Weighted clusters for the spin-1/2 Heisenberg model in a field on the simplex-decorated diamond lattice, J = (1, 1), h = 1

Spins 1/2 sit on the infinite diamond lattice with every site replaced by a fully connected group of sites, one for each of its bonds. Its 3D cell has eight sites (A1 to A8), and A4(1,0,0) is A4 shifted by (1,0,0) cells. Each cell's 16 bonds form two symmetry classes:
class 1, J₁ = 1: A1–A2, A1–A6, A1–A8, A2–A6, A2–A8, A3–A4, A3–A5, A3–A7, A4–A5, A4–A7, A5–A7, A6–A8 (making tetrahedra)
class 2, J₂ = 1: A1–A3, A2–A4(1,0,0), A5–A8(0,0,1), A6–A7(0,1,0) (making dimers)
H = Σ J Sᵢ·Sⱼ − h Σ Sᶻᵢ counts each bond once, with h = 1 and ħ = 1. Bound the ground-state energy per site, e.

Bounds are rounded outwards (lower ones down, upper ones up). Unless stated otherwise, gaps and percentages come from the printed numbers.

Let c₁, c₂ be the means of ⟨S·S⟩ over each class and m that of ⟨Sᶻ⟩ over the sites. Then e = 1.5 c₁ + 0.5 c₂ − m. Let each bond take the field 0.25 |J| from each end. One bond splits by its total Sᶻ, with levels −0.75, 0.25, 0, 0.5. Term by term, e ≥ −2 × 0.75 = −1.5000.

Any state bounds e from above. These repeat a unit along the given cell vectors, perhaps with commuting or disjoint gates on top, so that interval arithmetic can evaluate them on the infinite lattice.
optimized unit | repeated by | e ≤
eight unentangled spins | (1,0,0) (0,1,0) (0,0,1) | −0.3333
eight spins with 16 commuting gates exp(−iθSᶻSᶻ), one a bond, in local axes | (1,0,0) (0,1,0) (0,0,1) | −0.4674
one 16-site cluster | (1,0,0) (0,1,2) (0,1,0) | −0.4623
one 16-site cluster joined by four 4-site gates | (1,0,0) (1,−1,1) (0,1,1) | −0.5008

For Anderson's cluster bound, spread one cell's total couplings, 12 for c₁, 4 for c₂ and −8 for m, over the matching terms in a cluster, to make an operator W. Averaged over its symmetry copies, ⟨W⟩ = 8e in the ground state, so e ≥ λ/8 for its lowest eigenvalue λ. The weights can be tuned, and other terms added with weights that cancel over equivalent places, since neither changes that average. These are six of 36 clusters tried with tuned weights, each the best trade-off of bound and simplicity in its size range, except IV, picked as a weaker contrast:
I, A1 with its four neighbours: A1, A3, A2, A6, A8
II, A1 with three of its four neighbours and three further sites: A1, A2, A6, A8, A4(1,0,0), A5(0,0,−1), A7(0,1,0)
III, a class-1 tetrahedron with its four neighbours: A1, A2, A6, A8, A3, A4(1,0,0), A5(0,0,−1), A7(0,1,0)
IV, a class-2 bond with its six neighbours: A1, A3, A2, A4, A5, A6, A7, A8
V, A1 with its four neighbours and six further sites: A1, A3, A2, A6, A8, A4, A5, A7, A4(1,0,0), A5(0,0,−1), A7(0,1,0)
VI, a class-2 bond with its six neighbours and six further sites: A1, A3, A2, A4, A5, A6, A7, A8, A2(−1,0,0), A4(1,0,0), A5(0,0,−1), A6(0,−1,0), A7(0,1,0), A8(0,0,1)

The table has certified lower bounds on e, with the number of free weights in brackets. The gap is from a row's best bound to the best trial state's energy, relative to that energy's magnitude, 0.5008.
cluster | sites | bonds by class | equal weights | tuned weights | added pair terms | added three-site terms | gap | seconds
I | 5 | 6+1 | −0.6916 | −0.5950 (3) | −0.5949 (5) | −0.5942 (8) | 19% | 0.1
II | 7 | 6+3 | −0.6408 | −0.5621 (3) | −0.5595 (7) | −0.5539 (21) | 11% | 0.3
III | 8 | 6+4 | −0.6541 | −0.5524 (1) | none free | none free | 10% | 0.5
IV | 8 | 12+1 | −0.6952 | −0.5681 (2) | −0.5680 (4) | −0.5634 (7) | 13% | 0.5
V | 11 | 12+4 | −0.6036 | −0.5487 (8) | −0.5470 (24) | −0.5431 (87) | 8.4% | 21
VI | 14 | 12+7 | −0.6293 | −0.5396 (4) | −0.5379 (14) | not run | 7.4% | 11
On VI, tuned weights close 70% of the gap from −0.6293 and added pair terms 1.3%. The 7 sites of II beat the 8 of IV by 0.0095.

Number the sites of VI from 1 to 14. Each row's terms share its weight evenly.
for | terms | equal weight | mean in a ground state of that W | tuned weight
c₁ | 1–3, 1–6, 1–8, 2–4, 2–5, 2–7 | 6 | −0.217 | 6.85
c₁ | 3–6, 3–8, 4–5, 4–7, 5–7, 6–8 | 6 | −0.233 | 5.15
c₂ | 1–2 | 4/7 | −0.109 | 1.58
c₂ | 3–10, 4–9, 5–14, 6–13, 7–12, 8–11 | 24/7 | −0.162 | 2.42
m | 1, 2 | −8/7 | 0.141 | −2.49
m | 3, 4, 5, 6, 7, 8 | −24/7 | −0.009 | −4.21
m | 9, 10, 11, 12, 13, 14 | −24/7 | 0.461 | −1.3
Equal weights let m be −0.009 on site 3 but 0.461 on the equivalent site 9. Tuning gives these two terms the weights −0.70 and −0.22, and both means become 0.083 in a mixture of the tuned W's lowest states. For total Sᶻ = 1, 2, 3, 4, 5, W's lowest levels are −4.3054, −4.3164, −4.3169, −4.0371, −3.4843, and no other sector goes below the least of them. With these rounded weights, interval Cholesky factorization proves W ≥ −4.3169, so e ≥ −0.5397. The table's −0.5396 comes from a separate certificate, with the weights tuned to seven decimals.

That optimum still tells apart operators that the lattice makes equivalent. Added terms equalize the sets (a), (b) and (c) in turn, each the best of up to four tried, using four of the ten further free weights.
set | added terms | mean just before its turn | weight
(a) | Sᶻ₁Sᶻ₉, Sᶻ₁Sᶻ₁₂, Sᶻ₁Sᶻ₁₄, Sᶻ₂Sᶻ₁₀, Sᶻ₂Sᶻ₁₁, Sᶻ₂Sᶻ₁₃ | 0.002 | −0.29
(a) | Sᶻ₉Sᶻ₁₂, Sᶻ₉Sᶻ₁₄, Sᶻ₁₀Sᶻ₁₁, Sᶻ₁₀Sᶻ₁₃, Sᶻ₁₁Sᶻ₁₃, Sᶻ₁₂Sᶻ₁₄ | 0.027 | 0.29
(b) | SˣSˣ + SʸSʸ on 1–9, 1–12, 1–14, 2–10, 2–11, 2–13 | −0.052 | 0.26
(b) | SˣSˣ + SʸSʸ on 9–12, 9–14, 10–11, 10–13, 11–13, 12–14 | −0.073 | −0.26
(c) | Sᶻ₁Sᶻ₄, Sᶻ₁Sᶻ₅, Sᶻ₁Sᶻ₇, Sᶻ₂Sᶻ₆, Sᶻ₂Sᶻ₈, Sᶻ₂Sᶻ₃ | 0.021 | −0.5
(c) | Sᶻ₁Sᶻ₁₀, Sᶻ₁Sᶻ₁₁, Sᶻ₁Sᶻ₁₃, Sᶻ₂Sᶻ₁₂, Sᶻ₂Sᶻ₁₄, Sᶻ₂Sᶻ₉ | 0.021 | −0.01
(c) | Sᶻ₃Sᶻ₁₁, Sᶻ₃Sᶻ₁₃, Sᶻ₄Sᶻ₁₂, Sᶻ₄Sᶻ₁₄, Sᶻ₅Sᶻ₁₂, Sᶻ₇Sᶻ₁₄, Sᶻ₅Sᶻ₉, Sᶻ₇Sᶻ₉, Sᶻ₆Sᶻ₁₀, Sᶻ₈Sᶻ₁₀, Sᶻ₆Sᶻ₁₁, Sᶻ₈Sᶻ₁₃ | 0.029 | 0.51
The seven earlier weights are now 6.71, 5.29, 1.55, 2.45, −2.48, −4.2, −1.32. With this rounding, W ≥ −4.3079, so e ≥ −0.5385, a gain of 0.0012. With unrounded weights, the three steps bring 41%, 35% and 24% of the gain. The table's −0.5379 comes from a separate certificate, with all 14 free weights tuned to seven decimals.

The best lower bound is the table's entry for VI with added pair terms, whose certificate isn't printed. So −0.5379 ≤ e ≤ −0.5008, which is 0.1675 to 0.2046 below the unentangled state's −0.3333. Diagonalizing 16 sites with periods (1,0,0) (1,−1,1) (0,1,1) gives an uncertified −0.5228.
uncertified mean | optimum of cluster VI | best trial state | difference × coefficient in e
c₁ | −0.1551 | −0.1298 | 0.0380
c₂ | −0.4391 | −0.4078 | 0.0157
m | 0.0857 | 0.1022 | −0.0165
The last column adds up to 0.0372, which differs from cluster VI's gap of 0.0371 owing to rounding.

Retuning cluster V, without added terms, at other values of h gives these bounds, beside its uncertified means:
h | e ≥ | c₁ | c₂ | m
0.25 | −0.5115 | −0.16 | −0.54 | 0.02
0.5 | −0.5183 | −0.16 | −0.52 | 0.04
0.75 | −0.5304 | −0.16 | −0.49 | 0.06
1.25 | −0.5731 | −0.15 | −0.42 | 0.11
1.5 | −0.6047 | −0.13 | −0.38 | 0.15
2 | −0.6999 | −0.08 | −0.26 | 0.23
Used as a trial state at another h, the original ground state has energy e + (−m)(h − 1), which can't be below that row's bound. Since e ≤ −0.5008, h = 2 gives m ≤ (−0.6999 + 0.5008)/(−1) ≤ 0.200 and h = 0.25 gives m ≥ (−0.5115 + 0.5008)/0.75 ≥ −0.015.